Classical spins with compass terms on the fcc lattice, with J₁, K₂ and J₃

The infinite fcc lattice consists of the integer points (x, y, z) with x + y + z even, with metric R² = x² + y² + z². Each site has a classical unit vector S in three dimensions, and each pair of class 1 has the energy J₁ S·S′, each pair of class 2 has the energy K₂(n·S)(n·S′) and each pair of class 3 has the energy J₃ S·S′. For the separation (x, y, z) from S to S′, n is the shortest integer vector along it.

class | R² | example | pairs per site
1 | 2 | (0,0,0) to (1,1,0) | 6
2 | 4 | (0,0,0) to (2,0,0) | 3
3 | 6 | (0,0,0) to (2,1,1) | 12

Bound the ground-state energy per site, E₀, for (J₁, K₂, J₃) = (2, −1, 1), (1, 2, 2), (1, 2, −1) and (1, 1, 1).

Decimal bounds are rounded outwards (lower ones down, upper ones up). Gaps come from the printed bounds.

The Luttinger–Tisza method relaxes |S| = 1 on every site to ⟨|S|²⟩ = 1 on average. The energy is then a quadratic form in Fourier modes, so E₀ ≥ min λ(k), where λ is the lowest eigenvalue of Λ = ½ Σ M e^(ik·r), summed over the separations r, with M the matrix of a bond S·MS′. Here k·r = ux + vy + wz. The nonzero upper entries are
Λ(x,x) = 2J₁(cos u cos v + cos u cos w + cos v cos w) + K₂ cos 2u + 4J₃(cos 2u cos v cos w + cos u cos 2v cos w + cos u cos v cos 2w)
Λ(y,y) = 2J₁(cos u cos v + cos u cos w + cos v cos w) + K₂ cos 2v + 4J₃(cos 2u cos v cos w + cos u cos 2v cos w + cos u cos v cos 2w)
Λ(z,z) = 2J₁(cos u cos v + cos u cos w + cos v cos w) + K₂ cos 2w + 4J₃(cos 2u cos v cos w + cos u cos 2v cos w + cos u cos v cos 2w)

Symmetric points of the zone, with some exact eigenvalues, are:
k₁ = (0°, 0°, 0°): 6J₁ + K₂ + 12J₃ (×3)
k₂ = (180°, 0°, 0°): K₂ − 2J₁ − 4J₃ (×3)
k₃ = (180°, 90°, 0°): 4J₃ − 2J₁ − K₂, K₂ + 4J₃ − 2J₁ (×2)
k₄ = (90°, 90°, 90°): −K₂ (×3)

For (2, −1, 1), the largest singular value of M is 2 in class 1, 1 in class 2 and 1 in class 3, so term by term E₀ ≥ −6·2 − 3·1 − 12·1 = −27.
In floating point, λ = 23, −9, −1, 1 at the symmetric points. The least found is −9, at k₂. A grid of N steps along each reciprocal period misses at most B(2π/N)²/8, where B sums bounds on Λ's second derivatives in those phases. With B = 75, the grids N = 8, 64, 8192 (refined only where needed, in interval arithmetic) each have the least λ = −9, and so prove E₀ ≥ −14.8, −9.091, −9.0001, in 2 s.
Collinear spins with periods (1,0,1), (1,0,−1), (0,2,0), pointing along [0,−1,0] at (0,0,0); [0,1,0] at (1,1,0), have energies per site, coupling by coupling, of (−4, −1, −4) and E = −9. So −9.0001 ≤ E₀ ≤ −9. Relative to the size of the upper bound, the gaps were 200% (terms) and 0.0011% (Luttinger–Tisza, all from the grid and rounding).

For (1, 2, 2), the largest singular value of M is 1 in class 1, 2 in class 2 and 2 in class 3, so term by term E₀ ≥ −6·1 − 3·2 − 12·2 = −36.
Here λ = 32, −8, 4, −2 at the symmetric points. The least found is −13, at k = (120°, 0°, 0°). With B = 123, the grids N = 8, 64, 8192 have the least λ = −12.1421, −12.9836, −13.0000, and so prove E₀ ≥ −21.7, −13.14, −13.0001, in 0.6 s. The eigenvector there is linearly polarized.
Noncoplanar spins, optimized in the 27-site cell with periods (3,3,0), (3,0,3), (0,3,3) (directions not listed), have energies (−0.05053, −0.94869, −11.18885) and E ≤ −12.1880. So −13.0001 ≤ E₀ ≤ −12.1880. The gaps were 195% (terms) and 6.7% (Luttinger–Tisza).

For (1, 2, −1), the largest singular value of M is 1 in class 1, 2 in class 2 and 1 in class 3, so term by term E₀ ≥ −6·1 − 3·2 − 12·1 = −24.
Here λ = −4, 4, −8, −2 at the symmetric points. The least found is −8, at k₃. With B = 69, the grids N = 8, 64, 8192 each have the least λ = −8, and so prove E₀ ≥ −13.4, −8.084, −8.0001, in 0.6 s.
Collinear spins with periods (2,0,0), (0,2,0), (1,1,2), pointing along [0,0,1] at (0,0,0), (0,1,1); [0,0,−1] at (1,1,0), (1,0,1), have energies (−2, −2, −4) and E = −8. So −8.0001 ≤ E₀ ≤ −8. The gaps were 200% (terms) and 0.0013% (Luttinger–Tisza, all from the grid and rounding).

For (1, 1, 1), the largest singular value of M is 1 in class 1, 1 in class 2 and 1 in class 3, so term by term E₀ ≥ −6·1 − 3·1 − 12·1 = −21.
Here λ = 19, −5, 1, −1 at the symmetric points. The least found is −33/5, at k = (126.9°, 0°, 0°). With B = 66, the grids N = 8, 64, 8192 have the least λ = −6.4853, −6.5882, −33/5, and so prove E₀ ≥ −11.6, −6.668, −6.6001, in 0.6 s. The eigenvector there is linearly polarized.
Noncoplanar spins, optimized in the 27-site cell with periods (3,3,0), (3,0,3), (0,3,3) (directions not listed), have energies (−0.05492, −0.47377, −5.59179) and E ≤ −6.1204. So −6.6001 ≤ E₀ ≤ −6.1204. The gaps were 243% (terms) and 7.8% (Luttinger–Tisza).